A few dressed operators in place of all of T1 and T2: 8 electrons in 7 orbitals of fluoroacetylene with its C1–H bond stretched to 2.45 Å

Fluoroacetylene (C₂HF, SMILES C#CF, with its heavy atoms numbered from the left), with its C1–H bond stretched from 1.05 to 2.45 Å. It lies along z. Bond lengths in Å: C1–C2 1.19. We keep 8 electrons in 7 localized RHF/6-31G* orbitals, and freeze the other 14. Filled in the mean field: 1 = σ(C1–H), 2 = px(F), 3 = πx(C1–C2), 4 = πy(C1–C2). Empty: 5 = πx*(C1–C2), 6 = πy*(C1–C2), 7 = σ*(C1–H).

H = Σ h_pq E_pq + ½ Σ (pq|rs)(E_pq E_rs − δ_qr E_ps), where E_pq = a_p†a_q + b_p†b_q, and a and b annihilate up and down electrons. Our bounds are for this finite model, defined by these rounded integrals, with h_pq = h_qp, (pq|rs) = (qp|rs) = (rs|pq) and all others zero. Repulsion integrals under 2 were replaced by their mean field. All energies are in millihartree.
h11 = −2439, h22 = −3010, h33 = −2986, h44 = −2984, h55 = −2663, h66 = −2674, h77 = −2118, h17 = −558, h23 = −67, h25 = 28, h35 = 12, h46 = 6
(11|11) = 453, (11|22) = 155, (11|33) = 315, (11|44) = 315, (11|55) = 331, (11|66) = 331, (11|77) = 444, (22|22) = 886, (22|33) = 280, (22|44) = 276, (22|55) = 325, (22|66) = 316, (22|77) = 141, (33|33) = 500, (33|44) = 458, (33|55) = 493, (33|66) = 457, (33|77) = 275, (44|44) = 500, (44|55) = 457, (44|66) = 493, (44|77) = 275, (55|55) = 515, (55|66) = 475, (55|77) = 288, (66|66) = 515, (66|77) = 288, (77|77) = 507
(13|13) = 18, (14|14) = 18, (15|15) = 30, (16|16) = 30, (17|17) = 179, (23|23) = 5, (25|25) = 30, (26|26) = 2, (34|34) = 21, (35|35) = 135, (36|36) = 14, (37|37) = 10, (45|45) = 14, (46|46) = 135, (47|47) = 10, (56|56) = 20, (57|57) = 19, (67|67) = 19
(11|17) = 53, (11|23) = −15, (11|25) = −25, (11|35) = 88, (11|46) = 88, (22|17) = 36, (22|23) = 14, (22|25) = 113, (22|35) = −77, (22|46) = −74, (33|17) = 115, (33|23) = −4, (33|25) = −32, (33|35) = −4, (33|46) = −4, (44|17) = 115, (44|23) = −3, (44|25) = −27, (44|35) = −4, (44|46) = −4, (55|17) = 126, (55|25) = −27, (55|35) = −9, (55|46) = −8, (66|17) = 126, (66|25) = −23, (66|35) = −8, (66|46) = −9, (77|17) = −41, (77|23) = −12, (77|25) = −21, (77|35) = 71, (77|46) = 71
(12|13) = −3, (12|15) = −4, (12|37) = −2, (12|57) = −3, (13|15) = 21, (13|27) = −2, (13|37) = 13, (13|57) = 16, (14|16) = 21, (14|47) = 13, (14|67) = 16, (15|27) = −3, (15|37) = 14, (15|57) = 23, (16|47) = 14, (16|67) = 23, (17|23) = −8, (17|25) = −12, (17|35) = 45, (17|46) = 45, (23|35) = −22, (23|46) = −17, (24|36) = −2, (24|45) = −2, (25|35) = −8, (25|46) = −8, (26|34) = −3, (26|56) = −2, (27|37) = −2, (27|57) = −2, (34|56) = 18, (35|46) = 107, (36|45) = 14, (37|57) = 12, (47|67) = 12

Can we bound the energy E of the lowest singlet to within 0.7 with a few well-chosen sums of cubic operators? The variational 2-RDM (two-electron reduced density matrix) lower bound, or bootstrap, is a semidefinite program. Its unknowns are the one- and two-body moments (expectation values), and it minimizes ⟨H⟩ under conditions that the true state meets. The moments that it finds, the minimizer, need not be those of any state. They can be taken real, and averaged over spin rotations and the changes of orbitals' signs that leave H unchanged. We start with the sum rules ⟨N⟩ = 8, ⟨E_pq N⟩ = 8⟨E_pq⟩ and ⟨S²⟩ = 0, and with ⟨O†O⟩ ≥ 0 for every O that removes two electrons (the P condition), adds two (Q) or moves one (G). The three-index conditions T1 and T2 are large, so we impose them only on a few chosen operators, such as eigenvectors of their matrices at the current minimizer. Each can give a separate inequality, or a row of a small matrix, which covers their combinations too. At each step we try further conditions, shortlist them by their results, and from that list keep the cheapest that meets the target, or else the cheapest that gains at least half as much as the best.

For orbital 1, say, α1 = a1†a1, β1 = b1†b1, α1′ = 1 − α1, n1 = E11, m1 = 2 − n1, S1 is its spin, and z1 projects on zero occupation. A configuration lists the number of electrons in each orbital. The upper bound comes from a trial state, here the lowest singlet eigenvector, at −13584.15. Its main configurations, with their weights rounded down, are 2222000 75.0%, 0222002 15.5%, 1222001 1.8%, 2211110 1.5%, 2202200 1.2%, 2220020 1.2%. Numbers are computed in floating point unless they are called proved. Proved bounds are rounded outwards. Unproved energies and gains can be off by 1 in their last digit, as we round them so that they add up. Working uses the printed numbers, an expectation value given without working uses the unrounded moments, and a 0 may be a small number rounded.

Step 1. P, Q and G give −13596.41, which leaves a gap of 12.26. We show a few of the moments, rounded, in units of 10⁻³. We mostly pick ones that differ a lot from the trial state's, or that a test below depends on.
moment | meaning | trial state | minimizer
m3 | holes in πx(C1–C2) | 66 | 96
m4 | holes in πy(C1–C2) | 64 | 89
m1n7 | holes in σ(C1–H) times electrons in σ*(C1–H) | 701 | 718
m3n7 | holes in πx(C1–C2) times electrons in σ*(C1–H) | 33 | 74
E53² | a pair from πx(C1–C2) to πx*(C1–C2) | −256 | −289
E71n7 | an electron from σ(C1–H) to σ*(C1–H), times electrons in σ*(C1–H) | 82 | 88
E53E64 | electrons from πx(C1–C2) to πx*(C1–C2) and from πy(C1–C2) to πy*(C1–C2) | −258 | −298
Against the trial state, the minimizer changes the terms of H that move no electrons by +16.1. Among the others, it saves most on moving two electrons from πx(C1–C2) and πy(C1–C2) to πx*(C1–C2) and πy*(C1–C2) (−8.4), then a pair from πx(C1–C2) to πx*(C1–C2) (−4.5), then a pair from πy(C1–C2) to πy*(C1–C2) (−4.0).
With K = n5 + n6 + n7 electrons excited, ⟨K(K − 1)⟩/⟨K⟩ would be 1 for double excitations alone. It is 1.16 in the trial state and 1.41 in the minimizer, whose excitations come in larger bunches.

Erdahl's T1 condition is ⟨O†O + OO†⟩ ≥ 0 for any sum O of products of three annihilators. The three-body terms cancel. T2 is like T1, but for products of a creator followed by two annihilators.
We count one eigenvector for each spin multiplet, and mark the quartets with a star. T1's lowest eigenvalues are −16, −15, −14, −13, −12, −11, −11, −9.1, −5.3, −5.2, −3.3. T2's lowest eigenvalues are −24*, −23, −19, −19, −17, −17, −16, −15, −15, −14, −14. The lowest eigenvector of T2 begins 0.83 a1†b7b1 + 0.23 a7†b7b1 − 0.22 a4†b7b4 − 0.22 a3†b7b3 − 0.20 a5†b7b5. These terms carry 88% of its weight, and on their own give ⟨O†O + OO†⟩ = 3, so the small terms are what makes it negative.

To find the numbered tests, we scan thousands of simple three-index inequalities at the minimizer, and pick a few that it breaks, favouring short ones with a large estimated gain.

(1) This tests the amplitude for moving an electron from σ(C1–H) to σ*(C1–H) with the T1 operators u = a1a7b7 and v = a1b1a7, writing (u,v) for ⟨u†v + vu†⟩.
(u,u) = ⟨α1α7β7 + α1′α7′β7′⟩ = ⟨α1′ − α1′α7 − α1′β7 + α7β7⟩ = 185 − 184 − 175 + 170 = −4, which is already impossible
(v,v) = ⟨α1β1α7 + α1′β1′α7′⟩ = ⟨α7 + α1′β1′ − α1′α7 − β1′α7⟩ = 201 + 172 − 184 − 175 = 14
(u,v) = ⟨b7†b1α1′ − b7†b1α7⟩ = 39 − 44 = −5
For O = 2u + v, (O,O) = 4(−4) + 14 + 4(−5) = −22, which is impossible. The trial state gives 1.3.

T2′ extends T2 by letting each of its two squares add its own single annihilators, on any of the same orbitals, to O. Braces limit O to some orbitals. Three sets in braces give the orbitals for each of O's three factors. Eigenvectors halfway to the trial state are taken at the mean of its moments and the minimizer's. Hastings's perturbative operators are [T, a_p] for empty p and [T†, a_p] for filled p, where T = ½ Σ (pi|qj) E_pi E_qj/(ε_i + ε_j − ε_p − ε_q), over filled i, j and empty p, q, has the double excitations of first-order perturbation theory, and ε is the diagonal of the Fock matrix.
A condition's cost is its number of Lagrange multipliers: one for an equation or inequality, and r(r + 1)/2 for each spin block with r rows, which makes 3724 for P, Q and G. Its gain is the rise in the bound when we add it and solve again.
To search for good orbitals for a type of condition, we estimate the gains of many choices, solve with up to three of the most promising, and list the best. Other candidates may just take the orbitals of a numbered test. In all we solve with 14 conditions, and list 12.
condition | cost | gain
lowest T1 eigenvector | 1 | 3.85
lowest T2 eigenvector | 1 | 4.33
T1 on {1,7} | 3 | 1.00
9 lowest T1 eigenvectors as separate inequalities | 9 | 5.83
9 lowest T2 eigenvectors as separate inequalities | 9 | 5.13
9 lowest T2 eigenvectors halfway to the trial state as one matrix | 31 | 5.07
9 lowest T2 eigenvectors as one matrix | 37 | 5.25
9 lowest T1 eigenvectors as one matrix | 45 | 6.45
9 lowest T1 eigenvectors halfway to the trial state as one matrix | 45 | 6.86
T2 on {2,3,4,5,6}†{1,7}{1,7} | 225 | 3.03
T2′ on the commutators [H, a_p] | 231 | 0.00
T2′ on the perturbative operators | 231 | 0.00
We keep the lowest T2 eigenvector, and the gap falls to 7.93.

Step 2. The unit is now 10⁻⁴.
moment | meaning | trial state | minimizer
z4 | πy(C1–C2) empty | 173 | 193
m4n6 | holes in πy(C1–C2) times electrons in πy*(C1–C2) | 979 | 1217
m4n7 | holes in πy(C1–C2) times electrons in σ*(C1–H) | 316 | 941
S1·S3 | spin correlation of σ(C1–H) and πx(C1–C2) | −74 | −253
E71 | an electron from σ(C1–H) to σ*(C1–H) | −974 | −730
⟨K(K − 1)⟩/⟨K⟩ is 1.41, against 1.16 in the trial state.

T1's lowest eigenvalues are −157, −150, −145, −130, −117, −102, −83, −61*, −61*, −57, −49. T2's lowest eigenvalues are −182, −181, −157*, −150, −149, −149, −148, −148, −138*, −132*, −130.

(2) This tests a diagonal element of T1 on πy(C1–C2) and πy*(C1–C2), with u = a4b4a6.
(u,u) = ⟨α4β4α6 + α4′β4′α6′⟩ = ⟨α6 + α4′β4′ − α4′α6 − β4′α6⟩ = 358 + 193 − 339 − 269 = −57, which is impossible. The trial state gives 6.6.

We solve with 12 conditions, and list 10.
condition | cost | gain
lowest T1 eigenvector | 1 | 0.22
lowest T2 eigenvector | 1 | 0.37
T1 on {4,6} | 3 | 0.37
9 lowest T1 eigenvectors as separate inequalities | 9 | 1.43
9 lowest T2 eigenvectors as separate inequalities | 9 | 0.81
18 lowest T1 eigenvectors as separate inequalities | 18 | 1.44
T2 on {1,5,7}†{4}{6} | 27 | 0.29
9 lowest T1 eigenvectors as one matrix | 31 | 1.62
9 lowest T2 eigenvectors as one matrix | 31 | 1.01
9 lowest T2 eigenvectors in one matrix with those kept | 34 | 1.05
We keep the 9 lowest T1 eigenvectors as separate inequalities, and the gap falls to 6.50.

Step 3.
moment | meaning | trial state | minimizer
m3n7 | holes in πx(C1–C2) times electrons in σ*(C1–H) | 328 | 667
m4n6 | holes in πy(C1–C2) times electrons in πy*(C1–C2) | 979 | 1140
S1·S4 | spin correlation of σ(C1–H) and πy(C1–C2) | −70 | −173
E43E65 | electrons from πx(C1–C2) to πy(C1–C2) and from πx*(C1–C2) to πy*(C1–C2) | −71 | −122
E53E64 | electrons from πx(C1–C2) to πx*(C1–C2) and from πy(C1–C2) to πy*(C1–C2) | −2578 | −2852

T1's lowest eigenvalues are −99, −70, −66, −64, −64, −56, −50*, −50*, −25, −24, −18. T2's lowest eigenvalues are −125, −111*, −94, −88, −84, −81, −76, −73, −70*, −69, −67. The lowest eigenvector of T2 begins 0.41 a5†a7b5 − 0.33 a5†b5a1 + 0.26 a6†a7b6 − 0.25 a6†b6a1 + 0.24 a1†b1a1. These terms carry 46% of its weight, and on their own give ⟨O†O + OO†⟩ = 493.

(3) This tests the amplitude for moving two electrons from πx(C1–C2) and πx*(C1–C2) to πy(C1–C2) and πy*(C1–C2) with the T1 operators u = a4b4a6, v = b3a4a5 and w = a3b3a6.
(u,u) = ⟨α4β4α6 + α4′β4′α6′⟩ = ⟨α6 + α4′β4′ − α4′α6 − β4′α6⟩ = 344 + 197 − 325 − 245 = −29, which is already impossible
(v,v) = ⟨β3α4α5 + β3′α4′α5′⟩ = ⟨α5 + β3′α4′ − β3′α5 − α4′α5⟩ = 359 + 108 − 250 − 56 = 161
(w,w) = ⟨α3β3α6 + α3′β3′α6′⟩ = ⟨α6 + α3′β3′ − α3′α6 − β3′α6⟩ = 344 + 216 − 53 − 96 = 411
(u,v) = ⟨−a6†b4†b3a5⟩ = 44
(u,w) = ⟨a4†b4†b3a3⟩ = 48
(v,w) = ⟨−a3†a6†a5a4⟩ = 256
For O = 8u − 3v + w, (O,O) = 64(−29) + 9(161) + 411 − 48(44) + 16(48) − 6(256) = −2876, which is impossible. The trial state gives 282.

We solve with 13 conditions, and list 12.
condition | cost | gain
lowest T1 eigenvector | 1 | 0.23
lowest T2 eigenvector | 1 | 0.31
(3) alone | 1 | 0.21
9 lowest T1 eigenvectors as separate inequalities | 9 | 0.69
9 lowest T2 eigenvectors as separate inequalities | 9 | 0.68
9 lowest T1 eigenvectors as one matrix | 31 | 0.84
9 lowest T2 eigenvectors as one matrix | 31 | 0.70
9 lowest T2 eigenvectors in one matrix with those kept | 34 | 0.88
T2 on {1,7}†{3,5}{3,5} | 39 | 0.14
9 lowest T1 eigenvectors in one matrix with those kept | 115 | 1.62
T2′ on the commutators [H, a_p] | 231 | 0.00
T2′ on the perturbative operators | 231 | 0.00
We keep the 9 lowest T1 eigenvectors as one matrix, and the gap falls to 5.66.

Step 4.
moment | meaning | trial state | minimizer
m1 | holes in σ(C1–H) | 3715 | 3656
m3 | holes in πx(C1–C2) | 664 | 787
S3·S7 | spin correlation of πx(C1–C2) and σ*(C1–H) | −24 | −80
E53E64 | electrons from πx(C1–C2) to πx*(C1–C2) and from πy(C1–C2) to πy*(C1–C2) | −2578 | −2949
E74E76 | electrons from πy(C1–C2) to σ*(C1–H) and from πy*(C1–C2) to σ*(C1–H) | −2 | −123
Against the trial state, the minimizer changes the terms of H that move no electrons by +5.3. Among the others, it saves most on moving two electrons from πx(C1–C2) and πy(C1–C2) to πx*(C1–C2) and πy*(C1–C2) (−7.7).

T1's lowest eigenvalues are −75, −58, −45, −36, −31, −30, −25, −24, −23, −19*, −19. T2's lowest eigenvalues are −88, −79, −62*, −62, −60, −55*, −52, −48, −44, −43, −41. The lowest eigenvector of T2 begins 0.45 a4†b7a1 + 0.28 a6†b7a7 + 0.25 a1†a6b1 + 0.25 b4†b7b1 + 0.24 a6†b6a4. These terms carry 46% of its weight, and on their own give ⟨O†O + OO†⟩ = 91.

(4) This tests the amplitude for moving two electrons from πy(C1–C2) and πy*(C1–C2) to σ*(C1–H) with the T1 operators u = a1a7b7, v = a1b1a7 and w = a1a4b6.
(u,u) = ⟨α1α7β7 + α1′α7′β7′⟩ = ⟨α1′ − α1′α7 − α1′β7 + α7β7⟩ = 1828 − 1791 − 1715 + 1653 = −25, which is already impossible
(v,v) = ⟨α1β1α7 + α1′β1′α7′⟩ = ⟨α7 + α1′β1′ − α1′α7 − β1′α7⟩ = 1926 + 1649 − 1791 − 1715 = 69
(w,w) = ⟨α1α4β6 + α1′α4′β6′⟩ = ⟨β6 + α1′α4′ − α1′β6 − α4′β6⟩ = 335 + 42 − 46 − 232 = 99
(u,v) = ⟨b7†b1α1′ − b7†b1α7⟩ = 387 − 413 = −26
(u,w) = ⟨a7†b7†b6a4⟩ = −61
(v,w) = ⟨−a7†b1†b6a4⟩ = 0
For O = 3u + v + w, (O,O) = 9(−25) + 69 + 99 + 6(−26) + 6(−61) + 2(0) = −579, which is impossible. The trial state gives 111.

We solve with 11 conditions, and list 10.
condition | cost | gain
(4) with any coefficients | 6 | 0.42
9 lowest T1 eigenvectors as separate inequalities | 9 | 0.58
9 lowest T2 eigenvectors as separate inequalities | 9 | 0.40
9 lowest T2 eigenvectors as one matrix | 31 | 0.42
9 lowest T2 eigenvectors in one matrix with those kept | 34 | 0.43
9 lowest T1 eigenvectors as one matrix | 45 | 0.63
18 lowest T2 eigenvectors as one matrix | 115 | 0.81
18 lowest T1 eigenvectors as one matrix | 139 | 0.88
T2 on {1,7}†{3,4}{5,6} | 172 | 0.25
9 lowest T1 eigenvectors in one matrix with those kept | 286 | 1.54
We keep the 18 lowest T2 eigenvectors as one matrix, and the gap falls to 4.85.

Step 5.
moment | meaning | trial state | minimizer
m1 | holes in σ(C1–H) | 3715 | 3622
m3 | holes in πx(C1–C2) | 664 | 810
S3·S7 | spin correlation of πx(C1–C2) and σ*(C1–H) | −24 | −62
E71n7 | an electron from σ(C1–H) to σ*(C1–H), times electrons in σ*(C1–H) | 819 | 882
E53E64 | electrons from πx(C1–C2) to πx*(C1–C2) and from πy(C1–C2) to πy*(C1–C2) | −2578 | −2917

T1's lowest eigenvalues are −57, −39, −32, −30, −24, −23, −22, −20, −12, −12, −12. T2's lowest eigenvalues are −54, −50, −42*, −37, −35, −34*, −34, −29, −27, −27, −25*. The lowest eigenvector of T1 begins 0.88 b7a7b1 + 0.37 b7b1a1 − 0.14 a5b3b1 − 0.12 a7b5b3 + 0.11 b7a5b3. These terms carry 96% of its weight, and on their own give ⟨O†O + OO†⟩ = −34.

(5) This tests the amplitude for moving an electron from σ(C1–H) to σ*(C1–H) with the T1 operators u = a1a7b7, v = a1b1a7 and w = a3b3a7.
(u,u) = ⟨α1α7β7 + α1′α7′β7′⟩ = ⟨α1′ − α1′α7 − α1′β7 + α7β7⟩ = 1811 − 1767 − 1683 + 1637 = −2, which is already impossible
(v,v) = ⟨α1β1α7 + α1′β1′α7′⟩ = ⟨α7 + α1′β1′ − α1′α7 − β1′α7⟩ = 1911 + 1596 − 1767 − 1683 = 57
(w,w) = ⟨α3β3α7 + α3′β3′α7′⟩ = ⟨α7 + α3′β3′ − α3′α7 − β3′α7⟩ = 1911 + 196 − 108 − 67 = 1932
(u,v) = ⟨b7†b1α1′ − b7†b1α7⟩ = 404 − 441 = −37
(u,w) = ⟨−a1†b7†b3a3⟩ = 31
(v,w) = ⟨a3†b3†b1a1⟩ = 132
For O = 20u + 11v − w, (O,O) = 400(−2) + 121(57) + 1932 + 440(−37) − 40(31) − 22(132) = −12395, which is impossible. The trial state gives 2203.

We solve with 11 conditions, and list 10.
condition | cost | gain
(5) with any coefficients | 6 | 0.33
9 lowest T1 eigenvectors as separate inequalities | 9 | 0.47
9 lowest T2 eigenvectors as separate inequalities | 9 | 0.43
T1 on {7}{1,3}{1,3,7} | 22 | 0.33
9 lowest T2 eigenvectors as one matrix | 31 | 0.58
9 lowest T2 eigenvectors halfway to the trial state as one matrix | 31 | 0.96
9 lowest T1 eigenvectors as one matrix | 45 | 0.55
18 lowest T1 eigenvectors as one matrix | 126 | 0.72
9 lowest T2 eigenvectors in one matrix with those kept | 259 | 0.97
9 lowest T1 eigenvectors in one matrix with those kept | 286 | 1.05
We keep the 9 lowest T2 eigenvectors halfway to the trial state as one matrix, and the gap falls to 3.89.

Step 6.
moment | meaning | trial state | minimizer
m3 | holes in πx(C1–C2) | 664 | 790
m1n7 | holes in σ(C1–H) times electrons in σ*(C1–H) | 7009 | 7049
S3·S7 | spin correlation of πx(C1–C2) and σ*(C1–H) | −24 | −60
E71n7 | an electron from σ(C1–H) to σ*(C1–H), times electrons in σ*(C1–H) | 819 | 867
E53E64 | electrons from πx(C1–C2) to πx*(C1–C2) and from πy(C1–C2) to πy*(C1–C2) | −2578 | −2904

T1's lowest eigenvalues are −41, −25, −24, −24, −23, −18, −17, −16, −10, −8.9, −6.5. T2's lowest eigenvalues are −39, −35*, −29, −29, −27, −26, −24, −23, −21, −19*, −19. The lowest eigenvector of T1 begins 0.85 b7a7b1 + 0.47 b7b1a1 + 0.14 b7a6b4 − 0.10 a7b6b4 + 0.10 b6a4b1. These terms carry 98% of its weight, and on their own give ⟨O†O + OO†⟩ = −20.

(6) This tests the amplitude for moving an electron from σ(C1–H) to σ*(C1–H) with the T1 operators u = a1a7b7, v = a1b1a7 and w = a1a4b6.
(u,u) = ⟨α1α7β7 + α1′α7′β7′⟩ = ⟨α1′ − α1′α7 − α1′β7 + α7β7⟩ = 1858 − 1800 − 1724 + 1672 = 6
(v,v) = ⟨α1β1α7 + α1′β1′α7′⟩ = ⟨α7 + α1′β1′ − α1′α7 − β1′α7⟩ = 1936 + 1631 − 1800 − 1724 = 43
(w,w) = ⟨α1α4β6 + α1′α4′β6′⟩ = ⟨β6 + α1′α4′ − α1′β6 − α4′β6⟩ = 338 + 47 − 50 − 211 = 124
(u,v) = ⟨b7†b1α1′ − b7†b1α7⟩ = 396 − 434 = −38
(u,w) = ⟨a7†b7†b6a4⟩ = −33
(v,w) = ⟨−a7†b1†b6a4⟩ = 17
For O = 8u + 4v + w, (O,O) = 64(6) + 16(43) + 124 + 64(−38) + 16(−33) + 8(17) = −1628, which is impossible. The trial state gives 272. Mixing in 1628/1900 ≈ 86% of the trial state would repair it, so alone it can close at most that much of the gap.

We solve with 11 conditions, and list 10.
condition | cost | gain
lowest T2 eigenvector | 1 | 0.12
(6) alone | 1 | 0.21
9 lowest T1 eigenvectors as separate inequalities | 9 | 0.28
9 lowest T2 eigenvectors as separate inequalities | 9 | 0.31
9 lowest T2 eigenvectors as one matrix | 37 | 0.36
9 lowest T1 eigenvectors as one matrix | 45 | 0.47
9 lowest T1 eigenvectors halfway to the trial state as one matrix | 45 | 0.64
T1 on {1}{1,6,7}{4,6,7} | 72 | 0.27
9 lowest T1 eigenvectors in one matrix with those kept | 286 | 0.64
9 lowest T2 eigenvectors in one matrix with those kept | 471 | 0.85
We keep the 9 lowest T1 eigenvectors halfway to the trial state as one matrix, and the gap falls to 3.25.

We stop here, at our limit of six steps.

These six additions cost 232, and fall short of the target. Leaving out each addition in turn would lose 0.09, 0.00, 0.34, 0.25, 1.10 and 0.64. For comparison, P, Q and G would leave 2.94 with all of T1 at a cost of 6958, or 0.81 with all of T2′ at a cost of 74781.

For the conditions that we kept, the Lagrange multipliers write H as a constant plus terms with nonnegative expectation values (a sum-of-squares certificate, too long to print). Rounding them and the trial state, checking in exact arithmetic and rounding the result outwards proves −13587.41 ≤ E ≤ −13584.15.
Evaluating the certificate in the trial state shows where the remaining gap is, rounded so as to add up: 0.22 in P, 0.33 in Q, 1.79 in G, 0.10 in step 1's addition, 0.12 in step 3's addition, 0.22 in step 4's addition, 0.28 in step 5's addition and 0.19 in step 6's addition. The other condition has under 0.01.